Magnetization curves of an Ising model on the square-kagome lattice, with J₁, J₂, J₄ and J₅

The infinite square-kagome lattice has sites (−1,−1), (1,−1), (−1,1), (1,1) of type A and (3,0), (0,3) of type B, repeated with periods (6,0) and (0,6), with metric R² = x² + y². Each site has a spin σ = ±1, and H = Σ J σᵢσⱼ, counting each pair once, with couplings labelled by symmetry class.

class | R² | example | pairs per site
1 | 4 | (−1,1) to (1,1), A–A | 2/3
2 | 5 | (1,1) to (3,0), A–B | 4/3
4 | 16 | (1,1) to (5,1), A–A | 2/3
5 | 17 | (1,1) to (−3,0), A–B | 4/3

Bound the least energy per site E₀ at each magnetization M from 0 to 1, for (J₁, J₂, J₄, J₅) = (20, 10, 5, 9), (−20, 16, 2, 3) and (10, 3, −7, 3).

With spatial averages M = ⟨σ⟩ and C = ⟨σᵢσⱼ⟩, the energy per site is E = (2/3)J₁C₁ + (4/3)J₂C₂ + (2/3)J₄C₄ + (4/3)J₅C₅. An inequality that holds in every state of a small cluster can be averaged over all the cluster's symmetry images. That makes it a linear constraint on these moments in any configuration, periodic or not. Below, a, b, c, … are the values on a cluster's sites, in order, and brackets give the classes of their pairs. Coexisting domains of two structures attain the chord between their points (M, E). Kanamori's method proves a chord to be E₀ by writing E minus the chord as a sum of nonnegative terms. Overall M = (2M_A + M_B)/3.

For (20, 10, 5, 9), E = (40/3)C₁ + (40/3)C₂ + (10/3)C₄ + 12C₅. A search of periodic cells suggests these structures, with moments (M_A, M_B, C₁, C₂, C₄, C₅):
I: σ = +1 only where x − y ≡ 1, 2 mod 3 (6-site cell); (0, −1, −1, 0, −1, 0); M = −1/3, E = −50/3
II: σ = −1 only where x + y ≡ 1, 2 mod 3 (6-site cell); (0, 1, −1, 0, −1, 0); M = 1/3, E = −50/3
III: σ = +1 everywhere; (1, 1, 1, 1, 1, 1); M = 1, E = 42

On the triangle a (1,−1), b (−3,0), c (1,1) [types ABA; ac in class 1; ab, bc in 5], ⟨(a+b+c)²⟩ = 3 + 2C₁ + 4C₅ ≥ 1, as the sum is odd, so L₁ = 1 + C₁ + 2C₅ ≥ 0.
On the triangle a (1,−1), b (3,0), c (1,1) [types ABA; ac in 1; ab, bc in 2], (a+b+c)² ≥ 1 gives L₂ = 1 + C₁ + 2C₂ ≥ 0.
Chord I–II is exact, as E + 50/3 = 6L₁ + (20/3)L₂ + (2/3)(1 + C₁) + (10/3)(1 + C₄) ≥ 0.
On (1,1), (5,1) [types AA; in class 4], L₃ = ⟨(1−a)(1−b)⟩ = 1 − 2M_A + C₄ ≥ 0.
On (−1,1), (1,1) [types AA; in class 1], L₄ = ⟨(1−a)(1−b)⟩ = 1 − 2M_A + C₁ ≥ 0.
On (−3,0), (1,1) [types BA; in class 5], L₅ = ⟨(1−a)(1−b)⟩ = 1 − M_A − M_B + C₅ ≥ 0.
On (3,0), (1,1) [types BA; in class 2], L₆ = ⟨(1−a)(1−b)⟩ = 1 − M_A − M_B + C₂ ≥ 0.
Chord II–III is exact, as E − (88M − 46) = (10/3)L₃ + (40/3)L₄ + 12L₅ + (40/3)L₆ + 4(1 − M_B) ≥ 0.

So in a field, with energy E − hM, M = 1/3 for 0 < h < 88 and M = 1 for h > 88. A linear program at fixed M also bounds E₀, starting from the range that the one-site moments leave each term alone (Fréchet's inequalities). At the M of II these already give E₀ ≥ −50/3, which it attains. The L add nothing there.

For (−20, 16, 2, 3), E = −(40/3)C₁ + (64/3)C₂ + (4/3)C₄ + 4C₅. The candidates are:
IV: σ = −1 on type A and σ = +1 on type B; (−1, 1, 1, −1, 1, −1); M = −1/3, E = −112/3
V: σ = +1 on type A and σ = −1 on type B; (1, −1, 1, −1, 1, −1); M = 1/3, E = −112/3
III: M = 1, E = 40/3

On (3,0), (1,1), (5,1) [types BAA; ab, ac in 2; bc in 4], (a+b+c)² ≥ 1 gives L₇ = 1 + 2C₂ + C₄ ≥ 0.
Chord IV–V is exact, as E + 112/3 = (4/3)L₇ + (40/3)(1 − C₁) + (56/3)(1 + C₂) + 4(1 + C₅) ≥ 0.
Chord V–III is exact, as E − (76M − 188/3) = (4/3)L₃ + 4L₅ + (64/3)L₆ + (68/3)(1 − M_A) + (40/3)(1 − C₁) ≥ 0.
So M = 1/3 for 0 < h < 76 and M = 1 for h > 76.

For (10, 3, −7, 3), E = (20/3)C₁ + 4C₂ − (14/3)C₄ + 4C₅. The candidates are:
VI: σ = +1 only at (−1,−1), (−3,0), (1,1), (5,1), (1,5), with periods (6,6), (6,−6) (12-site cell); (0, −1/2, −1, 0, 1, 0); M = −1/6, E = −34/3
VII: σ = −1 only where x + y ≡ 0 mod 4 (12-site cell); (0, 1, −1, 0, 1, 0); M = 1/3, E = −34/3
III: M = 1, E = 10

Chord VI–VII is exact, as E + 34/3 = 2L₁ + 2L₂ + (8/3)(1 + C₁) + (14/3)(1 − C₄) ≥ 0.
Chord VII–III is exact, as E − (32M − 22) = (20/3)L₄ + 4L₅ + 4L₆ + (8/3)(1 − M_B) + (14/3)(1 − C₄) ≥ 0.
So M = 1/3 for 0 < h < 32 and M = 1 for h > 32.

The searches whose results were kept took under 0.01 s, with candidate clusters and inequalities already listed.